Entropy of the six-colouring problem on the triangular lattice

The infinite triangular lattice has a site at each integer (x,y). Bonds join sites that differ by (1,0), (0,1) or (1,−1). Each site has one of the colours a, b, c, d, e, f, and δᵢⱼ is 1 for equal colours and 0 otherwise. The Boltzmann weight has a factor (1 − δᵢⱼ) for each bond. Z sums these weights on a box of N sites with free boundaries. Bound p = lim (ln Z)/N, the entropy per site.

Bounds are rounded outwards (lower ones down, upper ones up). Gaps and percentages come from the printed numbers, unless stated otherwise.

Label sublattices by x − y mod 3, and give the states a, b, c, d, e, f independent probabilities (0, 0, 0, 1/2, 0, 1/2) on sublattice 0; (0, 1/2, 0, 0, 1/2, 0) on sublattice 1; (1/2, 0, 1/2, 0, 0, 0) on sublattice 2, which breaks no exclusion. No state has an entropy above p, so p ≥ 0.6931.

Order the sites by y, then x, and write the weight as a product of one factor W per site, which depends on that site and on a few earlier ones, its shield. Summing over the last site turns its W into a number R(shield), and so on backwards, so each site multiplies Z by between min R and max R. Moving a positive factor from some sites in one W to their translates in another leaves p unchanged, and can make R more even. Site 0 is the origin, and its shield is the first k of 1, 2, … = (−1,0), (1,−1), (0,−1), (2,−1), (3,−1), (−2,0), (4,−1), (−3,0), (5,−1). Shield states are listed up to permuting the colours. States that break an exclusion within the shield cannot occur, and are left out.

With nothing moved, only the sites that interact with site 0 matter.
With the exclusion already obeyed on 1–3 and 2–3, W = (1 − δ₀₁)(1 − δ₀₂)(1 − δ₀₃), so R(aab) = 4, R(abc) = 3.
Hence 3 ≤ e^p ≤ 4, and 1.098 ≤ p ≤ 1.387.

At k = 4, move factors from 1,2 to 0,4.
With the exclusion already obeyed on 1–3, 2–3 and 2–4, W = (1 − δ₀₁)(1 − δ₀₂)(1 − δ₀₃) · (13/10)^(δ₀₄ − δ₁₂), so R(aabb) = 4×10/13 = 40/13, R(aabc) = 1 + 3×10/13 = 43/13, R(abca) = R(abcc) = 3, R(abcd) = 13/10 + 2 = 33/10.
Hence 3 ≤ e^p ≤ 43/13, and 1.098 ≤ p ≤ 1.197.

Next, arbitrary moved factors are optimized for each side separately, the lower one by a local search. The upper bound is then the Markov entropy decomposition, which replaces the entropy per site by that of a site given its shield. Gaps are relative to Δ ≈ 1.16, the midpoint of the best bounds.
k | shield states | p ≥ | p ≤ | gap/Δ | time
3 | 2 | 1.098 | 1.387 | 25% | 0.05 s
4 | 5 | 1.098 | 1.195 | 8.4% | 0.04 s
5 | 15 | 1.098 | 1.195 | 8.4% | 0.04 s
6 | 52 | 1.156 | 1.177 | 1.8% | 0.07 s
7 | 202 | 1.156 | 1.176 | 1.7% | 0.08 s
8 | 855 | 1.1620 | 1.1662 | 0.36% | 0.2 s
9 | 3,845 | 1.1622 | 1.1657 | 0.30% | 2 s

Adding (−2,0) at k = 6 divides the gap by 4.6, while adding (3,−1) at k = 5 doesn't change it to the digits shown. The Bethe approximation, 1.2448, lies 6.8% of Δ above the best upper bound. At k = 7, the upper bound is 1.387 with nothing moved, no better with one-site factors, 1.180 with pairs, still 1.180 with triples and 1.176 with four-site factors, as with all factors. Leaving one site that doesn't interact with site 0 out of the k = 7 shield raises the unrounded upper bound by these shares of Δ: (2,−1) 18%, (3,−1) 0.46%, (−2,0) 1.6%, (4,−1) 0.033%.